Effective mass along ∇x from the ground state's density, in a face-centred cubic lattice with space group Fd3̄m

In the infinite continuum, H = −∇² + (∇²√ρ)/√ρ has ground state √ρ, where

ρ = 1 + 0.08 C₁ − 0.02 C₂
C₁ = cos(2x + 2y) − cos(2x − 2y) + cyclic
C₂ = cos(3x + y + z) + cos(3x + y − z) + cos(3x − y + z) − cos(3x − y − z) + cyclic

For small k along ∇x the lowest band is φ|k|². Bound φ = m/m*, which is also a mean-field condensate's superfluid fraction at this density. “+ cyclic” adds the two images, under x → y → z → x, of all the terms before it in its sum.

Bounds are rounded outwards (lower ones down, upper ones up). Percentages come from the printed numbers.

For periodic u, the state √ρ exp(iκ(x + u)) has energy κ²J, where J = ⟨ρ|∇(x + u)|²⟩ is a mean over the cell. The best u is exact to order κ², so φ = min J. Subdividing the cell proves 0.35 ≤ ρ ≤ 1.19, so φ ≥ 0.35. By Cauchy–Schwarz, any conserved current also gives a lower bound. A uniform one gives φ ≥ 1/⟨1/ρ⟩ ≥ 0.96, and straight streamlines (Leggett) the mean of each line's harmonic mean, φ ≥ 0.98. At fixed x, ρ averages to 1, so no u(x) improves on φ ≤ 1.

Any u has a residual r = ∇·ρ∇(x + u), and correcting it would lower J by exactly ⟨r (−∇·ρ∇)⁻¹ r⟩. Replacing ρ there by its extremes puts the minimum between J − R/0.35 and J − R/1.19, where R = ⟨r (−∇²)⁻¹ r⟩. These 23 waves are needed, with −∇²f = tf:

wave | t | mean square
f₁ = cos 2x sin 2y + cos 2x sin 2z | 8 | 1/2
f₂ = sin(3x + y) cos z + cos(3x − y) sin z | 11 | 1/2
f₃ = sin(x + 3y) cos z − cos(x − 3y) sin z + cos(x + y) sin 3z + sin(x − y) cos 3z | 11 | 1
f₄ = cos(x + y) sin z − sin(x − y) cos z | 3 | 1/2
f₅ = sin 2x cos 2y cos 2z | 12 | 1/8
f₆ = sin 4x | 16 | 1/2
f₇ = cos(3x + 3y) sin z + sin(3x − 3y) cos z + sin(3x + y) cos 3z − cos(3x − y) sin 3z | 19 | 1
f₈ = sin(x + 3y) cos 3z + cos(x − 3y) sin 3z | 19 | 1/2
f₉ = sin 4x sin 2y sin 2z | 24 | 1/8
f₁₀ = cos 2x cos 4y sin 2z + cos 2x sin 2y cos 4z | 24 | 1/4
f₁₁ = cos(5x + y) sin z − sin(5x − y) cos z | 27 | 1/2
f₁₂ = cos(3x + 3y) sin 3z − sin(3x − 3y) cos 3z | 27 | 1/2
f₁₃ = cos(x + 5y) sin z − sin(x − 5y) cos z + cos(x + y) sin 5z − sin(x − y) cos 5z | 27 | 1
f₁₄ = sin 4x cos 4y + sin 4x cos 4z | 32 | 1/2
f₁₅ = sin(5x + 3y) cos z − cos(5x − 3y) sin z + cos(5x + y) sin 3z + sin(5x − y) cos 3z | 35 | 1
f₁₆ = sin(3x + 5y) cos z + cos(3x − 5y) sin z + sin(3x + y) cos 5z + cos(3x − y) sin 5z | 35 | 1
f₁₇ = cos(x + 5y) sin 3z + sin(x − 5y) cos 3z + sin(x + 3y) cos 5z − cos(x − 3y) sin 5z | 35 | 1
f₁₈ = cos 4x sin 4y cos 2z + cos 4x cos 2y sin 4z | 36 | 1/4
f₁₉ = sin 2x sin 4y sin 4z | 36 | 1/8
f₂₀ = cos 6x sin 2y + cos 6x sin 2z | 40 | 1/2
f₂₁ = cos 2x sin 6y + cos 2x sin 6z | 40 | 1/2
f₂₂ = sin 6x cos 2y cos 2z | 44 | 1/8
f₂₃ = sin 2x cos 6y cos 2z + sin 2x cos 2y cos 6z | 44 | 1/4

∇x·∇C₁ = −4 f₁ and ∇x·∇C₂ = −6 f₂ − 2 f₃. So u = 0 has r = −0.32 f₁ + 0.12 f₂ + 0.04 f₃ and R = 0.32²×(1/2)/8 + 0.12²×(1/2)/11 + 0.04²×1/11 ≈ 0.007200, giving 0.9794 ≤ φ ≤ 0.9940, which gains nothing from below. Next vary u in f₁, f₂ and f₃.

−∇·(C₁∇f₁) = −4 f₁ − 8 f₆ − 24 f₉ + 12 f₁₀ + 8 f₁₄
−∇·(C₂∇f₁) = −4 f₂ + 4 f₇ + 8 f₈ + 12 f₁₁ + 12 f₁₂ + 6 f₁₃ + 8 f₁₅ + 8 f₁₆
−∇·(C₁∇f₂) = −(7/2) f₂ − (7/2) f₃ − 3 f₄ + (11/2) f₇ + 15 f₁₁ + (15/2) f₁₂ + (19/2) f₁₅
−∇·(C₂∇f₂) = −4 f₁ + 12 f₅ − 24 f₉ + 12 f₁₀ + 16 f₁₄ + 18 f₁₈ + 20 f₂₀ + 22 f₂₂
−∇·(C₁∇f₃) = −7 f₂ + (11/2) f₇ − 11 f₈ + 15 f₁₂ + (19/2) f₁₆ + (19/2) f₁₇
−∇·(C₂∇f₃) = −24 f₉ + 12 f₁₀ + 16 f₁₄ + 18 f₁₈ − 36 f₁₉ + 20 f₂₁ + 22 f₂₃

With coefficients c₁, c₂ and c₃, J = 1 + 0.32 c₁ − 0.12 c₂ − 0.08 c₃ + 3.84 c₁² + 0.08 c₁c₂ + 5.36 c₂² − 0.56 c₂c₃ + 11 c₃². Near its minimum, u = −0.042 f₁ + 0.012 f₂ + 0.004 f₃ has J ≈ 0.992454 and
r = 0.0016 f₁ − 0.00304 f₂ − 0.00064 f₃ + 0.00288 f₄ + 0.00288 f₅ − 0.02688 f₆ − 0.0104 f₇ − 0.0032 f₈ − 0.08832 f₉ + 0.04416 f₁₀ − 0.02448 f₁₁ − 0.02208 f₁₂ − 0.00504 f₁₃ + 0.032 f₁₄ − 0.01584 f₁₅ − 0.00976 f₁₆ − 0.00304 f₁₇ + 0.00576 f₁₈ − 0.00288 f₁₉ + 0.0048 f₂₀ + 0.0016 f₂₁ + 0.00528 f₂₂ + 0.00176 f₂₃.
Then R ≈ 0.000139 (its largest parts being 29% from f₉, 16% from f₆ and 15% from f₁₀), so 0.99205 ≤ φ ≤ 0.99234. The best u has the symmetry of ∇x·∇ρ, and all such waves up to a cutoff give:

symmetrized waves in u | J ≤ | φ ≥ | φ ≤ | width/(1 − φ) | time
4 with t ≤ 11 | 0.99246 | 0.99206 | 0.99234 | 3.6% | 29 ms
9 with t ≤ 20 | 0.99243 | 0.99209 | 0.99233 | 3.1% | 0.9 ms
20 with t ≤ 36 | 0.992287 | 0.992262 | 0.992280 | 0.23% | 11 ms
46 with t ≤ 68 | 0.9922762 | 0.9922736 | 0.9922755 | 0.025% | 1 ms
102 with t ≤ 120 | 0.99227502 | 0.99227494 | 0.99227500 | 0.00078% | 7 ms

So 1.00778514 ≤ m*/m ≤ 1.00778521. Second order in ρ − 1 gives 1 − 0.007200, which is provably too high, by about 6.8% of 1 − φ.

Changing the modulation gives:

ρ | second order | certified φ
1 + 0.04 C₁ − 0.01 C₂ | 0.99820 | [0.99814, 0.99815]
1 − 0.04 C₁ + 0.01 C₂ | 0.99820 | [0.99823, 0.99824]
1 − 0.02 C₂ | 0.99920 | [0.99919, 0.99920]
1 + 0.08 C₁ | 0.99360 | [0.99323, 0.99324]